Ground-state bootstrap of a chain of double wells

On the whole of ℝ³, with ħ = 1, H = ½(p_x² + p_y² + p_z²) + V and
  V = −0.5(x² + y² + z²) + (x⁴ + y⁴ + z⁴) + 0.5(x²y² + y²z²) − 0.5(x + y + z).
Bound the ground energy E₀ on both sides.

Bounds, including derived ones, are rounded outwards (lower ones down, upper ones up). Widths, growth factors and percentages come from the printed numbers, and keep two significant digits.

Expanded, V = x⁴ + 0.5x²y² + y⁴ + 0.5y²z² + z⁴ − 0.5x² − 0.5y² − 0.5z² − 0.5x − 0.5y − 0.5z. The ground state is invariant under (x, z) → (z, x). The partial derivatives of V are
  V_x = 4x³ + xy² − x − 0.5
  V_y = x²y + 4y³ + yz² − y − 0.5
  V_z = y²z + 4z³ − z − 0.5
Stationarity, ⟨[H, O]⟩ = 0, gives
  O = xp_x: ⟨p_x²⟩ = 4⟨x⁴⟩ + ⟨x²y²⟩ − ⟨x²⟩ − 0.5⟨x⟩
  O = yp_y: ⟨p_y²⟩ = ⟨x²y²⟩ + 4⟨y⁴⟩ + ⟨y²z²⟩ − ⟨y²⟩ − 0.5⟨y⟩
  O = p_x: 4⟨x³⟩ + ⟨xy²⟩ − ⟨x⟩ − 0.5 = 0
  O = p_y: ⟨x²y⟩ + 4⟨y³⟩ + ⟨yz²⟩ − ⟨y⟩ − 0.5 = 0
  O = xp_y − yp_x: −3⟨x³y⟩ + 3⟨xy³⟩ + ⟨xyz²⟩ − 0.5⟨x⟩ + 0.5⟨y⟩ = 0
So E₀ = ⟨ε⟩, with ε = 3x⁴ + 1.5x²y² + 3y⁴ + 1.5y²z² + 3z⁴ − x² − y² − z² − 0.75x − 0.75y − 0.75z.

Every state has ⟨O†O⟩ ≥ 0, and the ground state also has ⟨O†[H, O]⟩ ≥ 0, as O cannot lower its energy. For O = ∂_x + W, with a polynomial W, these are ⟨P⟩ ≥ 0 and ⟨N⟩ ≥ 0, where
  P = xV_x + W² − W_x, N = ½V_xx − 2WV_x + 0.5|∇W|², and likewise in the other variables.

From below:
  O = ∂_x − 0.3 + 1.1x + 0.4x² + 0.1y²: P₁ = 4.16x⁴ + 1.08x²y² + 0.01y⁴ + 0.88x³ + 0.22xy² − 0.03x² − 0.06y² − 1.96x − 1.01
  O = ∂_y − 0.3 + 1.2y + 0.1x² + 0.3y² + 0.1z²: P₂ = 0.01x⁴ + 1.06x²y² + 0.02x²z² + 4.09y⁴ + 1.06y²z² + 0.01z⁴ + 0.24x²y + 0.72y³ + 0.24yz² − 0.06x² + 0.26y² − 0.06z² − 1.82y − 1.11
  O = ∂_z − 0.3 + 1.1z + 0.1y² + 0.4z²: P₃ = 0.01y⁴ + 1.08y²z² + 4.16z⁴ + 0.22y²z + 0.88z³ − 0.06y² − 0.03z² − 1.96z − 1.01
  ε − 0.5P₁ − 0.5P₂ − 0.5P₃ = 0.915x⁴ + 0.43x²y² − 0.01x²z² + 0.945y⁴ + 0.43y²z² + 0.915z⁴ − 0.44x³ − 0.12x²y − 0.11xy² − 0.36y³ − 0.11y²z − 0.12yz² − 0.44z³ − 0.955x² − 1.07y² − 0.955z² + 0.23x + 0.16y + 0.23z + 1.565
This equals 0.74 + vᵀGv, where the positive pivots of G's Gaussian elimination show that it is a sum of squares:
  v = (z², y², x², z, y, x, 1), G = [0.915, 0.215, −0.005, −0.22, −0.06, 0, −0.52; 0.215, 0.945, 0.215, −0.055, −0.18, −0.055, −0.6; −0.005, 0.215, 0.915, 0, −0.06, −0.22, −0.52; −0.22, −0.055, 0, 0.085, 0, 0, 0.115; −0.06, −0.18, −0.06, 0, 0.13, 0, 0.08; 0, −0.055, −0.22, 0, 0, 0.085, 0.115; −0.52, −0.6, −0.52, 0.115, 0.08, 0.115, 0.825], pivots ≈ 0.92, 0.89, 0.86, 0.032, 0.088, 0.029, 0.023
Hence E₀ ≥ 0.74.

From above:
  O = ∂_x + 2.5x: N₄ = −20x⁴ − 5x²y² + 11x² + 0.5y² + 2.5x + 2.625
  O = ∂_y + 2.5y: N₅ = −5x²y² − 20y⁴ − 5y²z² + 0.5x² + 11y² + 0.5z² + 2.5y + 2.625
  O = ∂_z + 2.5z: N₆ = −5y²z² − 20z⁴ + 0.5y² + 11z² + 2.5z + 2.625
  −ε − 0.2N₄ − 0.2N₅ − 0.2N₆ − 0.1V_x − 0.1V_y − 0.1V_z = x⁴ + 0.5x²y² + y⁴ + 0.5y²z² + z⁴ − 0.4x³ − 0.1x²y − 0.1xy² − 0.4y³ − 0.1y²z − 0.1yz² − 0.4z³ − 1.3x² − 1.4y² − 1.3z² + 0.35x + 0.35y + 0.35z − 1.425
This equals −2.7 + vᵀGv:
  v = (z², y², x², z, y, x, 1), G = [1, 0.25, 0, −0.2, −0.05, 0, −0.7; 0.25, 1, 0.25, −0.05, −0.2, −0.05, −0.75; 0, 0.25, 1, 0, −0.05, −0.2, −0.7; −0.2, −0.05, 0, 0.1, 0, 0, 0.175; −0.05, −0.2, −0.05, 0, 0.1, 0, 0.175; 0, −0.05, −0.2, 0, 0, 0.1, 0.175; −0.7, −0.75, −0.7, 0.175, 0.175, 0.175, 1.275], pivots ≈ 1.0, 0.94, 0.93, 0.060, 0.058, 0.058, 0.048
Hence E₀ ≤ 2.7.

Give weight 1 to x, y and z and weight 2 to each momentum. Both conditions, for all O up to a total weight, and stationarity, for products of two such O, form a semidefinite program in the moments. Its least and greatest ⟨H⟩ bound E₀, and its duals are checked exactly. The width between the bounds is relative to the zero-point energy, E₀ − min V ≈ 2.43.

constraints | free moments | lower | upper | width | seconds
⟨V⟩ with position moments only | 21 | −0.9277 | none | — | 0.03
weight 2, without ⟨O†[H, O]⟩ ≥ 0 | 18 | 0.88 | none | — | 0.03
weight 2 (13 operators) | 28 | 0.88 | 2.46 | 0.65 | 0.06
weight 3 (32 operators) | 78 | 1.487 | 1.589 | 0.042 | 0.4
weight 4 (71 operators) | 149 | 1.499842 | 1.5023 | 0.0010 | 3
weight 5 (140 operators) | 297 | 1.49991132 | 1.4999156 | 1.8×10⁻⁶ | 48

Trial states give E₀ ≤ 1.5020 (Hartree product) and E₀ ≤ 1.49991162 (24 oscillator states a variable). The bootstrap's upper bound passes the first at weight 5.

With constraints left out at weight 3, each bound's distance from the opposite end of the best interval, [1.49991132, 1.49991162], grows by the factor in brackets:

restriction | lower | upper
momenta appear in no product | 1.474 (×2.0) | 2.46 (×11)
no O above weight 2 mixes variables | 1.438 (×4.8) | 1.62 (×1.3)
⟨O†O⟩ only without momenta | −0.15 (×130) | 2.45 (×11)
⟨O†O⟩ only to weight 2 | 0.88 (×48) | 2.44 (×11)
no O of weight 3 acts on x or z | 1.05 (×35) | 2.26 (×8.5)

The same constraints bound other means. The further columns are uncertified.

mean of | certified at weight 3 | a loose optimum at weight 2, without ⟨O†[H, O]⟩ ≥ 0 | Hartree product state
x | [0.182, 0.223] | 0.11 | 0.19
y | [0.167, 0.202] | 0.11 | 0.18
x² | [0.326, 0.354] | 0.45 | 0.34
y² | [0.310, 0.335] | 0.41 | 0.32
xy | [0.023, 0.048] | 0.0081 | 0.034
xz | [0.023, 0.059] | 0.011 | 0.037
x⁴ | [0.294, 0.317] | 0.22 | 0.30
p_x² | [0.856, 0.913] | 0.57 | 0.86

The covariance of x and y is in [−0.023, 0.018], which leaves its sign open. O = x − z − 0.08x² − 0.02xy + 0.02yz + 0.08z² − 0.11x³ + 0.11z³ has zero mean, ⟨O[H, O]⟩ ≤ 0.7746 and ⟨O²⟩ ≥ 0.4305, so E₁ − E₀ ≤ 1.800 (diagonalization gives 1.621). A Gaussian with variances 0.28, 0.28 and 0.28, centred at (0.18, 0.16, 0.18), gives E₀ ≤ 1.5698, above the best upper bound by 2.9% of the zero-point energy.